Ground-state bootstrap of an anharmonic well in a magnetic field

A spinless particle of unit mass and charge moves in ℝ², with ħ = 1, in a uniform field B = 3 across the plane. H = ½(p − A)² + V, with A = ½B(−y, x) and
  V = −(x² + y²) − 0.1(x² + y²)² + 0.1(x² + y²)³ − 0.5(x³ − 3xy²) − x.
Bound the ground energy E₀ on both sides.

Bounds, including those on V and trial energies, are rounded outwards (lower ones down, upper ones up). Widths, growth factors and percentages come from the printed numbers, and keep two significant digits.

Expanded,
  H = 0.5p_x² + 0.5p_y² − 1.5xp_y + 1.5yp_x + 0.1x⁶ + 0.3x⁴y² + 0.3x²y⁴ + 0.1y⁶ − 0.1x⁴ − 0.2x²y² − 0.1y⁴ − 0.5x³ + 1.5xy² + 0.125x² + 0.125y² − x.
Means are averaged over the symmetry y → −y with complex conjugation. The equations of motion are
  i[H, x] = p_x + 1.5y
  i[H, y] = p_y − 1.5x
  i[H, p_x] = 1.5p_y − 0.6x⁵ − 1.2x³y² − 0.6xy⁴ + 0.4x³ + 0.4xy² + 1.5x² − 1.5y² − 0.25x + 1
  i[H, p_y] = −1.5p_x − 0.6x⁴y − 1.2x²y³ − 0.6y⁵ + 0.4x²y + 0.4y³ − 3xy − 0.25y
and stationarity gives
  O = y: ⟨p_y⟩ − 1.5⟨x⟩ = 0
  O = p_x: 1.5⟨p_y⟩ − 0.6⟨x⁵⟩ − 1.2⟨x³y²⟩ − 0.6⟨xy⁴⟩ + 0.4⟨x³⟩ + 0.4⟨xy²⟩ + 1.5⟨x²⟩ − 1.5⟨y²⟩ − 0.25⟨x⟩ + 1 = 0
  O = xy: ⟨xp_y⟩ + ⟨yp_x⟩ − 1.5⟨x²⟩ + 1.5⟨y²⟩ = 0
  O = xp_x: ⟨p_x²⟩ + 1.5⟨xp_y⟩ + 1.5⟨yp_x⟩ − 0.6⟨x⁶⟩ − 1.2⟨x⁴y²⟩ − 0.6⟨x²y⁴⟩ + 0.4⟨x⁴⟩ + 0.4⟨x²y²⟩ + 1.5⟨x³⟩ − 1.5⟨xy²⟩ − 0.25⟨x²⟩ + ⟨x⟩ = 0
  O = yp_y: ⟨p_y²⟩ − 1.5⟨xp_y⟩ − 1.5⟨yp_x⟩ − 0.6⟨x⁴y²⟩ − 1.2⟨x²y⁴⟩ − 0.6⟨y⁶⟩ + 0.4⟨x²y²⟩ + 0.4⟨y⁴⟩ − 3⟨xy²⟩ − 0.25⟨y²⟩ = 0
No operator lowers the ground energy, so ⟨O†[H, O]⟩ ≥ 0:
  O = x − iy: −⟨xp_y⟩ + ⟨yp_x⟩ + 1.5⟨x²⟩ + 1.5⟨y²⟩ + 1 ≥ 0
  O = p_x + ip_y: −1.5⟨p_x²⟩ − 1.5⟨p_y²⟩ + 0.6⟨x⁵p_y⟩ − 0.6⟨x⁴yp_x⟩ + 1.2⟨x³y²p_y⟩ − 1.2⟨x²y³p_x⟩ + 0.6⟨xy⁴p_y⟩ − 0.6⟨y⁵p_x⟩ − 0.4⟨x³p_y⟩ + 0.4⟨x²yp_x⟩ − 0.4⟨xy²p_y⟩ + 0.4⟨y³p_x⟩ − 1.5⟨x²p_y⟩ − 3⟨xyp_x⟩ + 1.5⟨y²p_y⟩ + 0.25⟨xp_y⟩ − 0.25⟨yp_x⟩ − ⟨p_y⟩ + 1.8⟨x⁴⟩ + 3.6⟨x²y²⟩ + 1.8⟨y⁴⟩ − 0.8⟨x²⟩ − 0.8⟨y²⟩ + 0.25 ≥ 0
  O = p_x − ip_y: 1.5⟨p_x²⟩ + 1.5⟨p_y²⟩ − 0.6⟨x⁵p_y⟩ + 0.6⟨x⁴yp_x⟩ − 1.2⟨x³y²p_y⟩ + 1.2⟨x²y³p_x⟩ − 0.6⟨xy⁴p_y⟩ + 0.6⟨y⁵p_x⟩ + 0.4⟨x³p_y⟩ − 0.4⟨x²yp_x⟩ + 0.4⟨xy²p_y⟩ − 0.4⟨y³p_x⟩ + 1.5⟨x²p_y⟩ + 3⟨xyp_x⟩ − 1.5⟨y²p_y⟩ − 0.25⟨xp_y⟩ + 0.25⟨yp_x⟩ + ⟨p_y⟩ + 1.8⟨x⁴⟩ + 3.6⟨x²y²⟩ + 1.8⟨y⁴⟩ − 0.8⟨x²⟩ − 0.8⟨y²⟩ + 0.25 ≥ 0
  O = p_x − ix: −⟨p_x²⟩ + 1.5⟨xp_y⟩ − 1.5⟨yp_x⟩ − 0.6⟨x⁶⟩ − 1.2⟨x⁴y²⟩ − 0.6⟨x²y⁴⟩ + 1.9⟨x⁴⟩ + 2.2⟨x²y²⟩ + 0.3⟨y⁴⟩ + 1.5⟨x³⟩ − 1.5⟨xy²⟩ − 0.85⟨x²⟩ − 0.2⟨y²⟩ − 0.5⟨x⟩ + 0.625 ≥ 0
  O = p_y − iy: −⟨p_y²⟩ + 1.5⟨xp_y⟩ − 1.5⟨yp_x⟩ − 0.6⟨x⁴y²⟩ − 1.2⟨x²y⁴⟩ − 0.6⟨y⁶⟩ + 0.3⟨x⁴⟩ + 2.2⟨x²y²⟩ + 1.9⟨y⁴⟩ − 3⟨xy²⟩ − 0.2⟨x²⟩ − 0.85⟨y²⟩ + 1.5⟨x⟩ + 0.625 ≥ 0
Products of x and p are Weyl-ordered.

The lowest Landau level and V ≥ −5.61, which a sum of squares proves, give E₀ ≥ −4.11.

By themselves, squares O†O with O above weight 3 add nothing, since their leading terms can't cancel. They count in the rows that impose both ⟨O†O⟩ ≥ 0 and ⟨O†[H, O]⟩ ≥ 0. The weights are 1 for x and y and 3 for each momentum. The table has the least and greatest ⟨H⟩ that the constraints allow, for all O up to a weight, from exactly checked semidefinite duals. The width between them is relative to E₀ − min V ≈ 3.82.

constraints | free moments | lower | upper | width | seconds
squares only | 27 | −1.848 | none | — | 0.02
both, weight 3 | 27 | −1.848 | 1.24 | 0.81 | 0.07
both, weight 4 | 48 | −1.7881 | 0.62 | 0.63 | 0.2
both, weight 5 | 76 | −1.7869306 | 0.40 | 0.57 | 1
both, weight 6 | 106 | −1.78692143 | −0.39 | 0.37 | 4
both, weight 7 | 148 | −1.78692112 | −1.78678 | 3.7×10⁻⁵ | 20
both, weight 8 | 202 | −1.78692112 | −1.78692101 | 2.9×10⁻⁸ | 75

A trial state with 46 oscillator states a mode gives E₀ ≤ −1.78692111. With constraints left out at weight 6, each bound's distance from the opposite end of the best interval, [−1.78692112, −1.78692111], grows by the factor in brackets:

restriction | lower | upper
momenta appear in no product | −1.7962 (×29000) | 0.85 (×1.9)
no product of two momenta | −1.78692182 (×2.2) | 0.31 (×1.5)
no O above weight 3 mixes variables | −1.78713 (×650) | 0.67 (×1.8)
⟨O†[H, O]⟩ ≥ 0 only to weight 5, stationarity kept | −1.78692192 (×2.5) | 0.28 (×1.5)
⟨O†O⟩ only to weight 5 | −1.7869226 (×4.7) | 0.33 (×1.5)

With ⟨H⟩ at most the trial state's energy, the constraints bound other means, beside uncertified values.

mean of | certified at weight 6 | an optimum with squares only
L = xp_y − yp_x | [3.69997, 3.69999] | 3.70
x² + y² | [2.76116, 2.76118] | 2.76
x | [1.56810, 1.56812] | 1.50
x² − y² | [2.42027, 2.42030] | 2.31
(x² + y²)² | [8.85507, 8.85510] | 8.84

The trial states (x + iy)ᵐ exp(−(x² + y²)/4v) have energies
  m = 0: 0.25/v + 0.25v − 0.8v² + 4.8v³ ≤ 0.901 at v = 0.38
  m = 1: 0.5/v − 1.5 + 0.5v − 2.4v² + 19.2v³ ≤ 0.606 at v = 0.32
  m = 2: 0.75/v − 3 + 0.75v − 4.8v² + 48v³ ≤ 0.566 at v = 0.28
  m = 3: 1/v − 4.5 + v − 8v² + 96v³ ≤ 0.750 at v = 0.25
At B = 0, weight 6 and a trial state put the ground energy in [−2.148137, −2.148131], so the diamagnetic shift is in [0.36120988, 0.36121589]. Keeping the zero-field state adds B²⟨x² + y²⟩/8 ≈ 3.01, which is 730% above the shift's upper bound. In other fields, at weight 6:

B | E₀ | ⟨xp_y − yp_x⟩
1.5 | [−2.051, −2.013] | [1.763, 1.777]
4.5 | [−1.5, 0.9] | [4.4, 5.8]
6 | [−1.0, 1.4] | [6.3, 8.0]